The one-dimensional soft-Coulomb model of H₃

Three electrons on a continuous line repel by w(r) = 1/√(r² + 1), in atomic units. Fixed nuclei of charges 1, 1 and 1 at x = −2.75, 0.25 and 2.75 attract each with v(x) = −1/√((x + 2.75)² + 1) − 1/√((x − 0.25)² + 1) − 1/√((x − 2.75)² + 1). E is the lowest quartet. Nuclear repulsion is not included.

Bounds, including those on v and orbital energies, are rounded outwards (lower ones down, upper ones up). Gaps come from the printed numbers.

Cutting the line at ±14 with Neumann conditions can only lower E, and v ≥ −0.221 outside. With one, two or three electrons out there, their repulsion dropped and the rest bounded as below, the energy is at least −2.389 − 0.221 = −2.610, −1.462 − 2 × 0.221 = −1.904 or −3 × 0.221 = −0.663. So a lower bound for |x| < 14 holds on the whole line, up to −2.610.

At the nuclei, v(−2.75) = −1 − 1/√10 − 1/√31.25 = −1.495, v(0.25) = −1/√10 − 1 − 1/√7.25 = −1.688 and v(2.75) = −1/√31.25 − 1/√7.25 − 1 = −1.550. Inside the cuts, orbitals 1 to 7 have energies of at least −1.462, −1.227, −1.005, −0.676, −0.494, −0.366, −0.284. Dropping w gives E ≥ −1.462 − 1.227 − 1.005 = −3.694.

A preliminary trial state gives E ≤ −2.78. Bazley's inequality w ≥ P[P(w + c)⁻¹P]⁻¹P − c holds for any projection P and shift c > 0. If P keeps the orbital products with energy under the cutoff −2.78 + 3c, all others stay at or above −2.78, and a finite matrix gives the bound. Projected singly, the pairs in the orbitals (1,2,3), even or odd under exchange, would trade means for harmonic means:
pair | number | ⟨w⟩ | 1/⟨1/(w + 0.1)⟩ − 0.1
(1,2) odd | 1 | 0.453 − 0.122 ≈ 0.331 | 0.294
(1,3) odd | 1 | 0.438 − 0.082 ≈ 0.356 | 0.318
(2,3) odd | 1 | 0.433 − 0.144 ≈ 0.289 | 0.235
First order is about −3.694 + 0.331 + 0.356 + 0.289 ≈ −2.718. The cutoff −2.48 keeps 23 quartets and gives −2.795. The best trial state's main configurations in the first eight orbitals have these uncertified weights.
orbitals | energy | in that matrix's lowest state | in the best trial state
(1,2,3) | −1.462 − 1.227 − 1.005 = −3.694 | 0.9013 | 0.8856
(1,3,4) | −1.462 − 1.005 − 0.676 = −3.143 | 0.0598 | 0.0666
(1,2,5) | −1.462 − 1.227 − 0.494 = −3.183 | 0.0373 | 0.0430
(3,4,5) | −1.005 − 0.676 − 0.494 = −2.175 | left out | 0.0009
(2,3,4) | −1.227 − 1.005 − 0.676 = −2.908 | 0.0005 | 0.0007
(1,2,7) | −1.462 − 1.227 − 0.284 = −2.973 | 0.0004 | 0.0006
(2,3,7) | −1.227 − 1.005 − 0.284 = −2.516 | 0.0001 | 0.0003
all others | – | 0.0006 | 0.0023

Rayleigh–Ritz with walls at ±14 gives upper bounds, and gaps are relative to w's effect, 0.909.
c | cutoff | Neumann states | lower | upper | gap | time
0.1 | −2.48 | 23 | −2.795 | −2.780 | 1.7% | 50 ms
0.3 | −1.88 | 72 | −2.7880 | −2.7836 | 0.48% | 20 ms
0.7 | −0.68 | 311 | −2.78587 | −2.78502 | 0.094% | 0.096 s
1.5 | 1.72 | 1277 | −2.78537 | −2.78525 | 0.013% | 0.98 s
So −2.78537 ≤ E ≤ −2.78525. The trial state has ⟨Σw⟩ ≈ 0.843 and largest natural occupations 0.999, 0.997, 0.996, 0.004, with 1.045, 0.913 and 1.042 electrons nearest to x = −2.75, 0.25 and 2.75.

Moving the three nuclei gives:
spacings | nuclear repulsion | that plus E
2, 1.5 | w(1.5) + w(2) + w(3.5) = 1.2766 | [−1.72114, −1.72042]
2.5, 2 | w(2) + w(2.5) + w(4.5) = 1.0355 | [−1.84743, −1.84692]
3, 2.5 | w(2.5) + w(3) + w(5.5) = 0.866504 | [−1.91887, −1.91874]
3.5, 3 | w(3) + w(3.5) + w(6.5) = 0.7430 | [−1.95951, −1.95898]
4.5, 4 | w(4) + w(4.5) + w(8.5) = 0.5763 | [−1.99376, −1.99360]
The total falls at each step outwards.